Energy bounds for the spin-½ XX chain with correlated random bonds

An infinite chain has spins Sₙ of length ½ (ħ = 1). A bond of type A adds 0.5 (SˣₙSˣₙ₊₁ + SʸₙSʸₙ₊₁) to H, and one of type B adds SˣₙSˣₙ₊₁ + SʸₙSʸₙ₊₁. The letters form a Markov chain: A follows A with probability 3/4, and follows B with probability 1. Bound the ground-state energy per site, e.

Bounds are rounded outwards (lower ones down, upper ones up). Gaps and percentages come from the printed numbers.

A and B have frequencies 4/5 and 1/5. Share each term equally among the windows of three spins that hold it. H is the sum of the windows' operators, so e is at least the mean of their lowest levels.

bonds | frequency | operator | lowest level
AA | 3/5 | 0.25 (Sˣ₁Sˣ₂ + Sʸ₁Sʸ₂) + 0.25 (Sˣ₂Sˣ₃ + Sʸ₂Sʸ₃) | −√2/8 ≈ −0.1768
AB | 1/5 | 0.25 (Sˣ₁Sˣ₂ + Sʸ₁Sʸ₂) + 0.5 (Sˣ₂Sˣ₃ + Sʸ₂Sʸ₃) | −√5/8 ≈ −0.2795
BA | 1/5 | 0.5 (Sˣ₁Sˣ₂ + Sʸ₁Sʸ₂) + 0.25 (Sˣ₂Sˣ₃ + Sʸ₂Sʸ₃) | −√5/8 ≈ −0.2795

So e ≥ −0.2179.

On five spins equal shares give −0.2108. Shares may depend on the word, if they still add up along the chain. These optimized and rounded ones do better:

bonds | frequency | operator | lowest level
AAAA | 27/80 | 0.08 (Sˣ₁Sˣ₂ + Sʸ₁Sʸ₂) + 0.16 (Sˣ₂Sˣ₃ + Sʸ₂Sʸ₃) + 0.18 (Sˣ₃Sˣ₄ + Sʸ₃Sʸ₄) + 0.08 (Sˣ₄Sˣ₅ + Sʸ₄Sʸ₅) | −(4 + √161)/100 ≈ −0.1669
AAAB | 9/80 | 0.08 (Sˣ₁Sˣ₂ + Sʸ₁Sʸ₂) + 0.16 (Sˣ₂Sˣ₃ + Sʸ₂Sʸ₃) + 0.1 (Sˣ₃Sˣ₄ + Sʸ₃Sʸ₄) + 0.1 (Sˣ₄Sˣ₅ + Sʸ₄Sʸ₅) | −0.1510
AABA | 3/20 | 0.08 (Sˣ₁Sˣ₂ + Sʸ₁Sʸ₂) + 0.2 (Sˣ₂Sˣ₃ + Sʸ₂Sʸ₃) + 0.4 (Sˣ₃Sˣ₄ + Sʸ₃Sʸ₄) + 0.12 (Sˣ₄Sˣ₅ + Sʸ₄Sʸ₅) | −0.2753
ABAA | 3/20 | 0.12 (Sˣ₁Sˣ₂ + Sʸ₁Sʸ₂) + 0.4 (Sˣ₂Sˣ₃ + Sʸ₂Sʸ₃) + 0.2 (Sˣ₃Sˣ₄ + Sʸ₃Sʸ₄) + 0.08 (Sˣ₄Sˣ₅ + Sʸ₄Sʸ₅) | −0.2753
ABAB | 1/20 | 0.12 (Sˣ₁Sˣ₂ + Sʸ₁Sʸ₂) + 0.4 (Sˣ₂Sˣ₃ + Sʸ₂Sʸ₃) + 0.14 (Sˣ₃Sˣ₄ + Sʸ₃Sʸ₄) + 0.1 (Sˣ₄Sˣ₅ + Sʸ₄Sʸ₅) | −0.2711
BAAA | 9/80 | 0.1 (Sˣ₁Sˣ₂ + Sʸ₁Sʸ₂) + 0.1 (Sˣ₂Sˣ₃ + Sʸ₂Sʸ₃) + 0.18 (Sˣ₃Sˣ₄ + Sʸ₃Sʸ₄) + 0.08 (Sˣ₄Sˣ₅ + Sʸ₄Sʸ₅) | −0.1592
BAAB | 3/80 | 0.1 (Sˣ₁Sˣ₂ + Sʸ₁Sʸ₂) + 0.1 (Sˣ₂Sˣ₃ + Sʸ₂Sʸ₃) + 0.1 (Sˣ₃Sˣ₄ + Sʸ₃Sʸ₄) + 0.1 (Sˣ₄Sˣ₅ + Sʸ₄Sʸ₅) | −(1 + √3)/20 ≈ −0.1366
BABA | 1/20 | 0.1 (Sˣ₁Sˣ₂ + Sʸ₁Sʸ₂) + 0.12 (Sˣ₂Sˣ₃ + Sʸ₂Sʸ₃) + 0.4 (Sˣ₃Sˣ₄ + Sʸ₃Sʸ₄) + 0.12 (Sˣ₄Sˣ₅ + Sʸ₄Sʸ₅) | −0.2679

So e ≥ −0.2059.

From above, cut the chain into blocks in symmetrized ground states, so that cut bonds average to zero. For example, open blocks have ground energies −0.250 for A, −0.500 for B, −0.559 for AAA, −0.791 for AAB, −0.707 for ABA and −1.031 for BAB. Cuts chosen from left to right, each after seeing the bonds of the longest allowed block and the next bond, give e ≤ −0.164 for blocks of up to 2 spins, −0.179 for 4, −0.185 for 6, −0.188 for 8 and −0.190 for 10.

In the optimized lower bounds below, each window may pass to the next any operator on their common spins, which can beat the shares printed above. A gap is the distance to −0.190, as a fraction of |e| ≈ 0.190.

spins | words | equal shares | gap | optimized | gap | time
3 | 3 | −0.2179 | 15% | −0.2179 | 15% | 0.1 s
4 | 5 | −0.228 | 20% | −0.217 | 14% | 0.4 s
5 | 8 | −0.2108 | 11% | −0.2056 | 8.2% | 0.8 s
6 | 13 | −0.215 | 13% | −0.2052 | 8.0% | 4 s

Hence −0.2052 ≤ e ≤ −0.190. The lower bound comes from the optimized windows of six spins in this table, by a separate certificate that is not printed. As an uncertified estimate, a matrix-product state on a typical sample of 1500 bonds has −0.198 per site, which suggests that roughly 53% of this gap is the upper bound's.